Seven quantum particles joined as a network of 11 bonds: bounds from springs

Seven distinguishable particles of mass 1 move in the three-dimensional continuum at zero total momentum. They are bonded along 12, 14, 15, 16, 17, 23, 34, 37, 45, 47, 56, and H = Σpᵢ²/2mᵢ + Σ_bonds v(r), with ħ = 1. Bound the ground-state energy E for v = ln r and v = r⁶.

Bounds are rounded outwards (lower ones down, upper ones up), and the constants in their formulas in the safe direction. Percentages come from the printed numbers.

If the kinetic energy is at least Σap², with each p conjugate to its bond, then E is at least the sum of the lowest levels e(a) of ap² + v. The naive split divides each particle's 1/2m equally among its bonds. Any springs kr²/2 on the bonds give a split that wastes nothing: if their ground state has ⟨r²⟩ = (3/2)D on a bond, then a = kD²/2 and p = Σₗ⟨rₗ·r⟩pₗ/⟨r²⟩ (optimized Hall–Post). In the tables D, a and e are rounded down in turn, and sums count each bond of a row. For k = 1 the normal modes' z = ω² solve z⁶ − 22z⁵ + 193z⁴ − 860z³ + 2040z² − 2422z + 1113 = 0, and are 1.26, 2.12, 3.32, 3.89, 5.12, 6.29, so Σω = ΣD ≈ 11.14.
bonds | naive a | D | a
12 | 1/10 + 1/4 = 7/20 | 1.08222 | 0.58560
14 | 1/10 + 1/8 = 9/40 | 0.88606 | 0.39255
15 | 1/10 + 1/6 = 4/15 | 0.93975 | 0.44156
16 | 1/10 + 1/4 = 7/20 | 1.05505 | 0.55656
17 | 1/10 + 1/6 = 4/15 | 0.96626 | 0.46682
23 | 1/4 + 1/6 = 5/12 | 1.12529 | 0.63313
34 | 1/6 + 1/8 = 7/24 | 0.99410 | 0.49411
37 | 1/6 + 1/6 = 1/3 | 1.02783 | 0.52821
45 | 1/8 + 1/6 = 7/24 | 1.00793 | 0.50796
47 | 1/8 + 1/6 = 7/24 | 0.96186 | 0.46258
56 | 1/6 + 1/4 = 5/12 | 1.09788 | 0.60267

For v = ln r, scaling gives e(a) ≥ 1.04433 + (ln a)/2. The best springs obey k ∝ 1/D, solved by iteration (0.07 s) and rounded.
bond | naive e | e at k = 1 | tuned k | D | a | e
12 | 0.5194 | 0.7767 | 0.75 | 1.23431 | 0.57132 | 0.7644
14 | 0.2985 | 0.5767 | 1 | 0.92583 | 0.42858 | 0.6206
15 | 0.3834 | 0.6356 | 0.92 | 1.00667 | 0.46615 | 0.6627
16 | 0.5194 | 0.7513 | 0.78 | 1.18478 | 0.54744 | 0.7430
17 | 0.3834 | 0.6634 | 0.9 | 1.02654 | 0.47420 | 0.6712
23 | 0.6065 | 0.8157 | 0.71 | 1.30454 | 0.60414 | 0.7923
34 | 0.4282 | 0.6918 | 0.86 | 1.07836 | 0.50002 | 0.6977
37 | 0.4950 | 0.7251 | 0.82 | 1.12561 | 0.51946 | 0.7168
45 | 0.4282 | 0.7056 | 0.86 | 1.07716 | 0.49891 | 0.6966
47 | 0.4282 | 0.6588 | 0.91 | 1.01604 | 0.46971 | 0.6665
56 | 0.6065 | 0.7911 | 0.74 | 1.24606 | 0.57448 | 0.7671
Summing over bonds gives E ≥ 5.0967 (naive), 7.7918 (k = 1) and 7.7989 (tuned k). Parabolas α + 0.519 kr²/2 that touch v lie above it, so envelope theory gives Σα + (3/2)Σω ≤ −0.9113 + 15.2632 × √0.519, and E ≤ 10.0846. A Gaussian with variances sD has ⟨H⟩ ≤ 3.8158/s + 5.5 ln s + 4.5659, so E ≤ 8.0552 at s = 0.694. Write it as exp(−ρ²/4s). Any function of this hyperradius ρ sees at most −0.84796∇² + 11 ln ρ − 11.019 in 18 dimensions, the operator that reproduces those terms, so E ≤ 8.0054.
Thus 7.7989 ≤ E ≤ 8.0054. Relative to ⟨T⟩ = 5.5, the three splits fall short by 53%, 3.9% and 3.8%, and the envelope misses by 38%. Tuning the springs closes 3% of the gap left at k = 1.

For v = r⁶, scaling gives e(a) ≥ 4.33859 a^(3/4). The best springs obey k ∝ D², solved by iteration (0.05 s) and rounded.
bond | naive e | e at k = 1 | tuned k | D | a | e
12 | 1.974 | 2.9043 | 0.95 | 1.12066 | 0.59654 | 2.9449
14 | 1.417 | 2.1516 | 0.73 | 0.98150 | 0.35161 | 1.9810
15 | 1.609 | 2.3501 | 0.79 | 1.01983 | 0.41082 | 2.2263
16 | 1.974 | 2.7956 | 0.93 | 1.10226 | 0.56496 | 2.8272
17 | 1.609 | 2.4502 | 0.84 | 1.04977 | 0.46284 | 2.4345
23 | 2.250 | 3.0794 | 1 | 1.14569 | 0.65630 | 3.1635
34 | 1.721 | 2.5569 | 0.86 | 1.06558 | 0.48824 | 2.5340
37 | 1.903 | 2.6881 | 0.9 | 1.09016 | 0.53480 | 2.7132
45 | 1.721 | 2.6104 | 0.9 | 1.08364 | 0.52842 | 2.6889
47 | 1.721 | 2.4335 | 0.84 | 1.04764 | 0.46097 | 2.4271
56 | 2.250 | 2.9676 | 0.98 | 1.13198 | 0.62787 | 3.0602
Summing over bonds gives E ≥ 20.149 (naive), 28.9877 (k = 1) and 29.0008 (tuned k). Parabolas α + 4.21 kr²/2 that touch v lie below it, so envelope theory gives Σα + (3/2)Σω ≥ −10.773 + 15.752 × √4.21, and E ≥ 21.547. A Gaussian with variances sD has ⟨H⟩ ≤ 3.9382/s + 1448.2 s³, so E ≤ 30.263 at s = 0.174. Functions of its hyperradius see at most −0.87516∇² + 0.18286 ρ⁶ in 18 dimensions, so E ≤ 29.897.
Thus 29.0008 ≤ E ≤ 29.897. Relative to the best upper bound, the three splits fall short by 33%, 3.0% and 3.0%, and the envelope misses by 28%. Tuning the springs closes 1% of the gap left at k = 1.